How a Zeeman field on As polarizes the rest of HAsS

HAsS lies in the yz plane, with z pointing from As to S and H on the +y side. It has As–H = 1.56 Å, As–S = 2.06 Å and ∠HAsS = 101°. Ĥ is the Coulomb Hamiltonian of 12 electrons (38 more are frozen) in 9 orbitals: 15a′² 16a′² 17a′² 18a′² 6a″² 19a′² of Hartree–Fock (RHF) in cc-pVDZ, and the 3 virtual combinations closest to the STO-3G space. Its rounded integrals define a finite-basis problem, not the continuum one. Energies are in Eh, with totals counted from E(RHF) = −2632.268 Eh. The Fock levels are 15a′ −0.971 (62% on S), 16a′ −0.737 (51% on As), 17a′ −0.506 (42% on As), 18a′ −0.431, 6a″ −0.386 (63% on S), 19a′ −0.345 (72% on S), 7a″ 0.044 (63% on As), 20a′ 0.297 (56% on As) and 21a′ 0.339 (49% on As). Percentages are uncertified weights of orbitals on atoms and, below, of vectors in excitations i → a of the RHF determinant (only the largest are listed).

ψ is the lowest of 1316 ¹A′ states (in Cs), with energy E₀. Let O_b be the valence spin S_z on atom b, in Löwdin-orthogonalized projections of the valence STO-3G functions. Adding −εO_a to Ĥ, where a is As, changes ⟨O_b⟩ by εR_b to first order. Bound R_b, first when b is H. Bounds are rounded outwards. Widths are taken from the printed bounds; other table entries, intermediate steps and diagnostics use unrounded values.

As an exception, the self-response's ratio to the uncoupled one comes from the printed numbers. Its range is rounded outwards.

R_b = 2⟨f|K⁻¹|g⟩, where K = Ĥ − E₀, and f and g are O_aψ and O_bψ, both triplets. An untimed diagonalization, then verified, supplies ψ and the gap in K ⪰ Δ for each symmetry in which f has a part:
symmetry | states | lowest state | Δ | f consists of | ‖f‖ | ‖g‖ | ⟨f, g⟩
³A′ | 1680 | 96% 6a″ → 7a″ | 0.124 | 35% 6a″ → 7a″ and 16% 17a′ → 20a′ | 0.6882 | 0.3892 | −0.1486

For any x and y, with residuals r = f − Kx and s = g − Ky, J = ⟨f, y⟩ + ⟨x, s⟩ is off by ⟨r|K⁻¹|s⟩. As ‖2K⁻¹ − 1/Δ‖ ≤ 1/Δ, R_b lies in 2J + (⟨r, s⟩ ± ‖r‖‖s‖)/Δ (Barnsley–Robinson). With x = y = 0 this is (−0.1486 ± 0.6882×0.3892)/0.124 ≈ [−3.36, 0.97]. Taking x = f/ω, with f's mean excitation energy ω = 0.325, and y likewise, gives −0.7265 + (−0.02252 ± 0.4636×0.1234)/0.124 ≈ [−1.37, −0.44]. Later rows make J stationary in larger spaces: the span of O_cψ over all atoms c, or excitations of the determinant. Widths are relative to the uncertified R_b = −0.821.
x and y | dimension | ms | 2J | centre shift | ± | R_b | relative width | R_a
x = y = 0 | 0 | 7 | 0 | −1.198 | 2.16 | [−3.36, 0.97] | 527% | [0.00, 7.64]
x ∝ f, y ∝ g | 1 | 13 | −0.726 | −0.182 | 0.461 | [−1.37, −0.44] | 113% | [2.91, 6.38]
span of all O_cψ | 2 | 12 | −0.726 | −0.153 | 0.485 | [−1.37, −0.39] | 119% | [2.99, 6.83]
singles | 11 | 25 | −0.645 | −0.796 | 1.836 | [−3.28, 0.40] | 448% | [3.38, 12.33]
up to doubles | 107 | 25 | −0.65 | −0.799 | 1.732 | [−3.19, 0.29] | 424% | [3.52, 11.95]
up to triples | 502 | 31 | −0.813 | −0.061 | 0.14 | [−1.02, −0.73] | 35% | [4.46, 5.04]
up to quadruples | 1147 | 71 | −0.816 | −0.036 | 0.067 | [−0.92, −0.78] | 17% | [4.48, 4.79]
up to quintuples | 1590 | 130 | −0.82057 | −0.00056 | 0.00068 | [−0.8219, −0.8204] | 0.18% | [4.4966, 4.4982]

The 2 vectors made from the correlated ψ give an interval 3.6 times narrower than the 107 excitations of the determinant.

For all atoms, beside the uncertified sum over uncoupled RHF orbitals:
b | bonds from As | ⟨f, g⟩ | uncoupled | x ∝ f, y ∝ g | span of all O_cψ | up to quintuples | first of all the trial spaces to fix the sign
As | 0 | 0.4736 | 1.097 | [2.91, 6.38] | [2.99, 6.83] | [4.4966, 4.4982] | x ∝ f, y ∝ g
S | 1 | −0.3250 | −0.833 | [−5.58, −2.10] | [−5.86, −2.20] | [−3.67672, −3.67585] | x ∝ f, y ∝ g
H | 1 | −0.1486 | −0.265 | [−1.37, −0.44] | [−1.37, −0.39] | [−0.8219, −0.8204] | x ∝ f, y ∝ g

The signs provably alternate with the number of bonds. By the best bounds on R_a, the self-response is 4.09 to 4.11 times the uncoupled one.